Closing an energy window from both sides: 8 electrons in 8 orbitals of triplet tetramethyleneethane with its C1–C2–C4–C5 dihedral at 120°

Triplet tetramethyleneethane (C₆H₈, SMILES C=C([CH2])C(=C)[CH2], with its heavy atoms numbered from the left), turned about its C2–C4 bond so that the dihedral C1–C2–C4–C5 is 120° (from 129°). Bond lengths in Å: C1–C2, C2–C3, C4–C5, C4–C6 1.38; C2–C4 1.49. We keep 8 electrons in 8 localized ROHF/6-31G orbitals of the triplet, and freeze the other 36. Filled in the mean field: 1 = σ(C2–C4), 2 = π(C1–C2–C3), 3 = π(C5–C4–C6). Half filled: 4 = p(C1) − p(C3), 5 = p(C5) − p(C6). Empty: 6 = π*(C1–C2–C3), 7 = π*(C5–C4–C6), 8 = σ*(C2–C4).

H = Σ h_pq E_pq + ½ Σ (pq|rs)(E_pq E_rs − δ_qr E_ps), where E_pq = a_p†a_q + b_p†b_q, and a and b annihilate up and down electrons. Our bounds are for this finite model, defined by these rounded integrals, with h_pq = h_qp, (pq|rs) = (qp|rs) = (rs|pq) and all others zero. Repulsion integrals under 6 were replaced by their mean field. All energies are in millihartree.
h11 = −3422, h22 = −2438, h33 = −2438, h44 = −1921, h55 = −1921, h66 = −2140, h77 = −2140, h88 = −2422, h23 = −58, h26 = 372, h27 = 7, h36 = 7, h37 = 372, h45 = −8, h67 = 21
(11|11) = 706, (11|22) = 367, (11|33) = 367, (11|44) = 262, (11|55) = 262, (11|66) = 406, (11|77) = 406, (11|88) = 656, (22|22) = 401, (22|33) = 213, (22|44) = 346, (22|55) = 179, (22|66) = 419, (22|77) = 221, (22|88) = 371, (33|33) = 401, (33|44) = 179, (33|55) = 346, (33|66) = 221, (33|77) = 419, (33|88) = 371, (44|44) = 375, (44|55) = 156, (44|66) = 359, (44|77) = 182, (44|88) = 265, (55|55) = 375, (55|66) = 182, (55|77) = 359, (55|88) = 265, (66|66) = 461, (66|77) = 231, (66|88) = 415, (77|77) = 461, (77|88) = 415, (88|88) = 661
(12|12) = 17, (13|13) = 17, (16|16) = 23, (17|17) = 23, (18|18) = 158, (24|24) = 97, (26|26) = 98, (28|28) = 12, (35|35) = 97, (37|37) = 98, (38|38) = 12, (46|46) = 93, (57|57) = 93, (68|68) = 23, (78|78) = 23
(11|23) = 17, (11|26) = −117, (11|37) = −117, (11|67) = −14, (22|18) = 73, (22|26) = −53, (22|27) = 13, (22|36) = −12, (22|37) = −35, (22|67) = −7, (33|18) = −73, (33|26) = −35, (33|27) = −12, (33|36) = 13, (33|37) = −53, (33|67) = −7, (44|18) = 38, (44|26) = 35, (44|27) = 12, (44|36) = −11, (44|37) = −23, (55|18) = −38, (55|26) = −23, (55|27) = −11, (55|36) = 12, (55|37) = 35, (66|18) = 92, (66|23) = 7, (66|26) = −68, (66|27) = 14, (66|36) = −14, (66|37) = −40, (66|67) = −8, (77|18) = −92, (77|23) = 7, (77|26) = −40, (77|27) = −14, (77|36) = 14, (77|37) = −68, (77|67) = −8, (88|23) = 16, (88|26) = −119, (88|37) = −119, (88|67) = −17
(12|13) = 6, (12|16) = −19, (12|28) = 13, (12|35) = −6, (12|68) = −18, (13|17) = −19, (13|24) = −6, (13|38) = −13, (13|78) = 18, (16|28) = −16, (16|68) = 22, (17|38) = 16, (17|78) = −22, (18|26) = −43, (18|27) = 11, (18|36) = −11, (18|37) = 43, (23|26) = −7, (23|37) = −7, (24|35) = −6, (24|46) = 91, (24|47) = 6, (26|37) = 13, (26|67) = 8, (28|68) = −16, (35|56) = 6, (35|57) = 91, (37|67) = 8, (38|78) = −16, (46|47) = 6, (56|57) = 6

We want a narrow window on the energy E of the lowest triplet. Is the lower bound or the trial state more at fault? The variational 2-RDM (two-electron reduced density matrix) lower bound, or bootstrap, is a semidefinite program. Its unknowns are the one- and two-body moments (expectation values), and it minimizes ⟨H⟩ under conditions that the true state meets. The moments that it finds, the minimizer, need not be those of any state. They can be taken real, and averaged over spin rotations and the changes of orbitals' signs that leave H unchanged. For an open shell, averaging over rotations makes the program smaller but the bound weaker. We start with the sum rules ⟨N⟩ = 8, ⟨E_pq N⟩ = 8⟨E_pq⟩ and ⟨S²⟩ = 2, and with ⟨O†O⟩ ≥ 0 for every O that removes two electrons (the P condition), adds two (Q) or moves one (G). At each step we try further conditions, going on to larger ones, up to a limit, if none gains much. We shortlist them by their results, and from that list keep the cheapest that gains at least three quarters as much as the best. We then try some larger trial states, and take the smallest that would gain more than that condition did. As if full CI were out of reach, we allow at most 1999 coefficients.

For orbital 1, say, n1 = E11, m1 = 2 − n1, q1 = n1 − 1, S1 is its spin, and z1, s1 and d1 project on zero, single and double occupation. A configuration lists the number of electrons in each orbital. The upper bound comes from a cheap configuration-interaction (CI) trial state, here CI in the configurations 22211000, 21211100, 22111010, 02211002, 20211200, 22011020, 11211101, 12111011, 21111110, 02211200 and 02211020, at −12191.408. Its main configurations, with their weights rounded down, are 22211000 88.0%, 21211100 4.0%, 22111010 4.0%, 20211200 1.3%, 22011020 1.3%, 02211002 0.47%. We start from the minimizer's likeliest configuration, and add others, now and later, in order of their gains in perturbation theory. Numbers are computed in floating point unless they are called proved. Proved bounds are rounded outwards. Unproved energies and gains can be off by 1 in their last digit, as we round them so that they add up. Working uses the printed numbers, an expectation value given without working uses the unrounded moments, and a 0 may be a small number rounded.

Step 1. P, Q and G give −12216.824, which leaves a gap of 25.416. We show a few of the moments, rounded, in units of 10⁻⁴. We mostly pick ones that differ a lot from the trial state's, or that a test below depends on.
moment | meaning | trial state | minimizer
z3 | π(C5–C4–C6) empty | 138 | 370
m2n7 | holes in π(C1–C2–C3) times electrons in π*(C5–C4–C6) | 20 | 480
m3n6 | holes in π(C5–C4–C6) times electrons in π*(C1–C2–C3) | 20 | 480
m3n7 | holes in π(C5–C4–C6) times electrons in π*(C5–C4–C6) | 997 | 1567
m3q5 | holes in π(C5–C4–C6) times excess electrons in orbital 5 | 0 | 78
S3·S4 | spin correlation of π(C5–C4–C6) and orbital 4 | 72 | 173
E62² | a pair from π(C1–C2–C3) to π*(C1–C2–C3) | −2201 | −2973
Against the trial state, the minimizer changes the terms of H that move no electrons by +38.02. Among the others, it saves most on moving a pair from π(C1–C2–C3) to π*(C1–C2–C3) (−7.56), then a pair from π(C5–C4–C6) to π*(C5–C4–C6) (−7.56), then an electron from π(C1–C2–C3) to π*(C1–C2–C3) (−6.58).

Erdahl's T1 condition is ⟨O†O + OO†⟩ ≥ 0 for any sum O of products of three annihilators. The three-body terms cancel. T2 is like T1, but for products of a creator followed by two annihilators. The negative eigenvalues of the whole T1 matrix, over spin orbitals, add up to −7662 in those units, with most weight on products of the orbitals 246 (10%), 357 (10%), 256 (5%) and 347 (5%). Those of T2 add up to −32606, led by 2†24 (3%), 3†35 (3%), 6†46 (3%) and 7†57 (3%).

To find the numbered tests, we scan thousands of simple inequalities at the minimizer, and pick a few that it breaks, favouring short ones with a large estimated gain.

(1) An odd number of electrons in π(C5–C4–C6), orbital 5 and π*(C5–C4–C6) leaves a net spin. With Y = m3 − q5 − n7 and T = S3 + S5 + S7, Y + 2Tz is odd, so its square is at least 1, and averaging over rotations gives 3Y² + 4T² ≥ 3.
⟨Y²⟩ = ⟨1 + m3 + n7 + 2 z3 − s5 + 2 d7 − 2 m3q5 − 2 m3n7 + 2 q5n7⟩ = 10000 + 906 + 889 + 2(370) − 9851 + 2(363) − 2(78) − 2(1567) + 2(−44) = 32
⟨T²⟩ = ⟨¾ s3 + ¾ s5 + ¾ s7 + 2 S3·S5 + 2 S3·S7 + 2 S5·S7⟩ = ¾(166) + ¾(9851) + ¾(164) + 2(−256) + 2(41) + 2(−279) ≈ 6648
⟨3Y² + 4T² − 3⟩ = 3(32) + 4(6648) − 30000 = −3312, which is impossible. The trial state gives 86.

(2) The spin of orbital 4 can couple to π(C5–C4–C6) only while that holds one electron, and S3·S4 is −¾ in a singlet and ¼ in a triplet. So S3·S4 ≤ ¼ s3.
⟨¼ s3 − S3·S4⟩ = ¼(166) − 173 = −131.5, which is impossible. The trial state gives 39. Mixing in 131.5/170.5 ≈ 77% of the trial state would repair it, so alone it can close at most that much of the gap.

Braces limit O to some orbitals. Three sets in braces give the orbitals for each of O's three factors. Doublet or quartet limits O to that spin. We can ask that a few orbitals have a positive reduced density matrix, with only the electron numbers and spins that the other orbitals can complete. Its higher moments are new unknowns, shared with any other condition on those orbitals. Three-positivity is ⟨O†O⟩ ≥ 0 for every O with terms of degree one and three, with the three-body moments as new unknowns.
A condition's cost is its number of Lagrange multipliers: one for an equation or inequality, and r(r + 1)/2 for each spin block with r rows, which makes 6304 for P, Q and G. Its least eigenvalue is that of its matrix at the current minimizer, in the moments' units, with a row for each distinct product of operators. Its gain is the rise in the bound when we add it and solve again. A density matrix has a row for each allowed state. Higher moments are chosen to make the least eigenvalue as large as possible, even where kept conditions share them.
To search for good orbitals for a type of condition, we estimate the gains of many choices, solve with up to three of the most promising, and list the best. Other candidates may just take the orbitals of a numbered test. In all we solve with 11 conditions, and list 7.
condition | cost | least eigenvalue | gain
(2) alone | 1 | – | 0.257
(1) alone | 1 | – | 1.914
(2) for every choice of orbitals | 56 | – | 1.819
quartet T1 on {1,2,3,4,5,6,7} | 630 | −150 | 5.416
quartet T2 on {2,3,6,7}†{2,5,6,7}{4,5,6,7} | 820 | −224 | 4.636
density matrix of {3,4,5,7} | 943 | −7.3 | 4.255
three-positivity on {3,5,7} | 1094 | −202 | 3.544
We keep quartet T1 on {1,2,3,4,5,6,7}, and the gap falls to 20.000.

We can also lower the upper bound. The trial state has 39 coefficients, one for each spin-adapted configuration, and we try some with more.
trial state | coefficients | fall in energy
the same CI with 20111210, 21011120, 01211102 and 02111012 added | 51 | 3.235
the same CI with 20111210, 21011120, 01211102, 02111012, 11111111, 20011220, 00211202 and 02011022 added | 82 | 4.709
CISD (up to two electrons moved from 22211000) | 352 | 1.311
multireference CISD (up to two electrons moved from 22211000 or 21211100) | 742 | 4.380
The condition gained more, so the trial state stays.

Step 2. The unit is now 10⁻³.
moment | meaning | trial state | minimizer
z1 | σ(C2–C4) empty | 5 | 10
S1·S2 | spin correlation of σ(C2–C4) and π(C1–C2–C3) | −1 | −4
S2·S7 | spin correlation of π(C1–C2–C3) and π*(C5–C4–C6) | 0 | −18
S3·S6 | spin correlation of π(C5–C4–C6) and π*(C1–C2–C3) | 0 | −18
E62² | a pair from π(C1–C2–C3) to π*(C1–C2–C3) | −220 | −304

The negative eigenvalues of T1 add up to −534, led by 256 (7%), 347 (7%), 168 (4%) and 178 (4%). Those of T2 add up to −2197, led by 6†46 (2%), 7†57 (2%), 6†26 (2%) and 7†37 (2%).

(3) The spin of σ(C2–C4) can't pair fully with π(C1–C2–C3) and π(C5–C4–C6) at once. They have spin j ≤ 1, and its product with a spin ½ is at least −(j + 1)/2. So S1·(S2 + S3) ≥ −s1.
⟨s1 + S1·S2 + S1·S3⟩ = 2 + (−4) + (−4) = −6, which is impossible. The trial state gives 1.4.

(4) W = S1·S3 − S1·S7 vanishes unless σ(C2–C4) has an unpaired electron. If only orbital 3 has one too, W ≥ −¾, and if only 7 has, W ≥ −¼. If both have, W is 0 in the quartet and ±½√3 in the doublets. So, rounding down, W ≥ −⅞ s1.
⟨⅞ s1 + S1·S3 − S1·S7⟩ = ⅞(2) + (−4) − 2 = −4.25, which is impossible. The trial state gives 1.6. So alone it can close at most 4.25/5.85 ≈ 73% of the gap.

We solve with 17 conditions, and list 9. From a long list like this one we also drop some at random, but never the best of all.
condition | cost | least eigenvalue | gain
(4) alone | 1 | – | 0.176
density matrix of {1,2,3} | 105 | −0.28 | 0.319
(4) for every choice of orbitals | 336 | – | 0.399
quartet T2 on {2,3,6,7}†{2,5,6,7}{4,5,6,7} | 820 | −8.9 | 0.756
density matrix of {1,3,7,8} | 943 | −0.13 | 2.437
three-positivity on {2,4,6} | 1094 | −5.9 | 1.351
T1 on {4}{1,2,3,5,6}{1,2,3,4,5,6,7,8} | 1485 | −15 | 2.315
T1 on {1,2,4,6,7,8} | 2695 | −7.4 | 4.192
T2 on {1,2,3,6,8}†{1,2,4}{4,6,8} | 4475 | −8.6 | 2.451
The last addition has cut the gain of quartet T2 on {2,3,6,7}†{2,5,6,7}{4,5,6,7} from 4.636 to 0.756. We keep T1 on {1,2,4,6,7,8}, and the gap falls to 15.808.

trial state | coefficients | fall in energy
the same CI with 20111210 and 21011120 added | 45 | 1.964
the same CI with 20111210, 21011120, 01211102, 02111012, 11111111, 20011220, 00211202 and 02011022 added | 82 | 4.709
CISD (up to two electrons moved from 22211000) | 352 | 1.311
multireference CISD (up to two electrons moved from 22211000 or 21211100) | 742 | 4.380
We move to the same CI with 20111210, 21011120, 01211102, 02111012, 11111111, 20011220, 00211202 and 02011022 added, at −12196.117, and the gap falls to 11.099.

Step 3. The unit is now 10⁻⁴.
moment | meaning | trial state | minimizer
s5 | orbital 5 singly occupied | 10000 | 9877
m3n7 | holes in π(C5–C4–C6) times electrons in π*(C5–C4–C6) | 1163 | 1483
S3·S6 | spin correlation of π(C5–C4–C6) and π*(C1–C2–C3) | 4 | −219
S4·S7 | spin correlation of orbital 4 and π*(C5–C4–C6) | 72 | 156
E73² | a pair from π(C5–C4–C6) to π*(C5–C4–C6) | −2477 | −3074
Against the trial state, the minimizer changes the terms of H that move no electrons by +15.80. Among the others, it saves most on moving a pair from π(C5–C4–C6) to π*(C5–C4–C6) (−5.85), then two electrons from σ(C2–C4) and π(C5–C4–C6) to π*(C5–C4–C6) and σ*(C2–C4) (−3.55), then two electrons from σ(C2–C4) and π(C1–C2–C3) to π*(C1–C2–C3) and σ*(C2–C4) (−2.27).

The negative eigenvalues of T1 add up to −3648, led by 347 (9%), 256 (7%), 357 (4%) and 245 (4%). Those of T2 add up to −15007, led by 7†57 (3%), 3†35 (3%), 6†46 (3%) and 3†34 (2%).

(5) The spin of orbital 4 can couple to π*(C5–C4–C6) only while that holds one electron. So S4·S7 ≤ ¼ s7.
⟨¼ s7 − S4·S7⟩ = ¼(297) − 156 ≈ −82, which is impossible. The trial state gives 54.

(6) This tests the spins and occupations of π(C5–C4–C6), orbital 4 and π*(C5–C4–C6) with the T2 operators u = E43a7, v = E47a3 and w = E25a3, writing (u,v) for ⟨u†v + vu†⟩.
(u,u) = ⟨½ m3 + ½ n7 + ½ m3q4 − ½ m3n7 − ½ q4n7 − 2 S3·S4⟩ = ½(961) + ½(902) + ½(37) − ½(1483) − ½(31) − 2(174) = −155, which is already impossible
(v,v) = ⟨½ m3 + ½ n7 + ½ m3q4 − ½ m3n7 − ½ q4n7 − 2 S4·S7⟩ = ½(961) + ½(902) + ½(37) − ½(1483) − ½(31) − 2(156) = −119, which is already impossible
(w,w) = ⟨½ m2 + ½ m3 − ½ m2m3 + ½ m2q5 − ½ m3q5 − 2 S2·S5⟩ = ½(937) + ½(961) − ½(388) + ½(118) − ½(−16) − 2(156) = 510
(u,v) = ⟨−¼ m3 − ¼ n7 − ¼ m3q4 + ¼ m3n7 + ¼ q4n7 + S3·S4 − S3·S7 + S4·S7⟩ = −¼(961) − ¼(902) − ¼(37) + ¼(1483) + ¼(31) + 174 − 71 + 156 = 162.5
(u,w) = ⟨−½ E74E25⟩ = −½(111) = −55.5
(v,w) = ⟨E74E25⟩ = 111
For O = 3u − 3v + w, (O,O) = 9(−155) + 9(−119) + 510 − 18(162.5) + 6(−55.5) − 6(111) = −5880, which is impossible. The trial state gives 3969.

T2′ extends T2 by letting each of its two squares add its own single annihilators, on any of the same orbitals, to O.
We solve with 13 conditions, and list 9.
condition | cost | least eigenvalue | gain
(6) with any coefficients | 6 | −317 | 0.117
density matrix of {4,7} | 15 | −41 | 0.044
(5) for every choice of orbitals | 56 | – | 0.164
density matrices of {3,4,7}, {3,5,6}, {3,5,7} and {4,5,7} | 420 | −14 | 2.031
density matrix of {3,4,5,7} | 943 | −3.8 | 1.984
quartet T2 on {1,2,3,6,7,8} | 4095 | −41 | 1.764
T2 on {1,2,3,6,8}†{1,2,4}{4,6,8} | 4475 | −47 | 0.926
T1 on {1,2,3,5,6,7,8} | 6958 | −113 | 3.531
T2′ on {1,3,4,5,6,7}†{1,3,5,8}{1,5,7,8} | 13458 | −149 | 2.545
We keep T1 on {1,2,3,5,6,7,8}, and the gap falls to 7.568.

trial state | coefficients | fall in energy
CI with a fixed number of electrons in each group of orbitals (2 in {1,8}, 2 in {2,6}, 2 in {3,7}, 2 in {4,5}) | 204 | −0.077
multireference CISD (up to two electrons moved from 22211000, 21211100 or 22111010) | 990 | 0.379
CISDT (up to three electrons moved from 22211000) | 1172 | 0.394
CI with at most four singly occupied orbitals | 1820 | −7.191
The condition gained more, so the trial state stays.

Step 4.
moment | meaning | trial state | minimizer
q5 | excess electrons in orbital 5 | 0 | 62
q4q5 | excess electrons in orbital 4 times excess electrons in orbital 5 | 0 | −35
S3·S4 | spin correlation of π(C5–C4–C6) and orbital 4 | 81 | 164
S4·S7 | spin correlation of orbital 4 and π*(C5–C4–C6) | 72 | 152
E61E82 | electrons from σ(C2–C4) to π*(C1–C2–C3) and from π(C1–C2–C3) to σ*(C2–C4) | 123 | 528

The negative eigenvalues of T1 add up to −1479, led by 347 (17%), 345 (7%), 245 (5%) and 457 (5%). Those of T2 add up to −6753, led by 4†26 (4%), 4†37 (4%), 5†37 (3%) and 3†34 (3%).

(7) X = q4 + q5, the electrons in orbitals 4 and 5 less 2, takes integer values, so X² ≥ X.
⟨X⟩ = ⟨q4 + q5⟩ = 43 + 62 = 105
⟨X²⟩ = ⟨2 − s4 − s5 + 2 q4q5⟩ = 20000 − 9937 − 9928 + 2(−35) = 65
⟨½X(X − 1)⟩ = ½(65) − ½(105) = −20, which is impossible. The trial state gives 0.

We solve with 12 conditions, and list 9.
condition | cost | least eigenvalue | gain
(7) alone | 1 | – | 0.025
(7) for every choice of orbitals | 28 | – | 0.025
density matrix of {2,4,6,8} | 943 | −0.53 | 0.641
density matrices of {2,4,6,8} and {3,4,5,7} | 1886 | −3.3 | 0.979
quartet T2 on {1,2,3,5,6,7,8} | 10878 | −39 | 1.332
T2′ on {1,3,4,5,6,7}†{1,3,5,8}{1,5,7,8} | 13458 | −69 | 0.527
all of T1 | 15792 | −132 | 1.136
three-positivity on {1,2,4,6,8} | 21330 | −39 | 1.307
quartet T2 | 25200 | −51 | 2.122
We keep quartet T2, and the gap falls to 5.446.

trial state | coefficients | fall in energy
the same CI with 22111100 and 21211010 added | 88 | 0.538
the same CI with 22111100, 21211010, 12111101 and 11211011 added | 106 | 0.894
multireference CISD (up to two electrons moved from 22211000, 21211100 or 22111010) | 990 | 0.379
CISDT (up to three electrons moved from 22211000) | 1172 | 0.394
The condition gained more, so the trial state stays.

We stop here, at our limit of four steps.

These four additions cost 35483. Leaving out each addition in turn would lose 0.000, 1.285, 1.856 and 2.122. So quartet T1 on {1,2,3,4,5,6,7} could now be dropped. For comparison, with the last trial state, P, Q and G would leave 6.432 with all of T1 at a cost of 15792, or 2.164 with all of T2′ at a cost of 164856.

For the member of the multiplet with Sz = S, which S₊ annihilates, instead of the average over rotations, P, Q and G alone would cost 18200 and leave an energy gap of 8.000.

For the conditions that we kept, the Lagrange multipliers write H as a constant plus terms with nonnegative expectation values (a sum-of-squares certificate, too long to print). Rounding them and the trial state, checking in exact arithmetic and rounding the result outwards proves −12201.564 ≤ E ≤ −12196.117.
Evaluating the certificate in the trial state shows where the remaining gap is, rounded so as to add up: 0.315 in P, 0.201 in Q, 2.782 in G, 0.002 in quartet T1 on {1,2,3,4,5,6,7}, 0.329 in T1 on {1,2,4,6,7,8}, 1.000 in T1 on {1,2,3,5,6,7,8} and 0.817 in quartet T2. Full CI, which is affordable here, gives −12197.895, so 1.778 of the gap is the trial state's own error.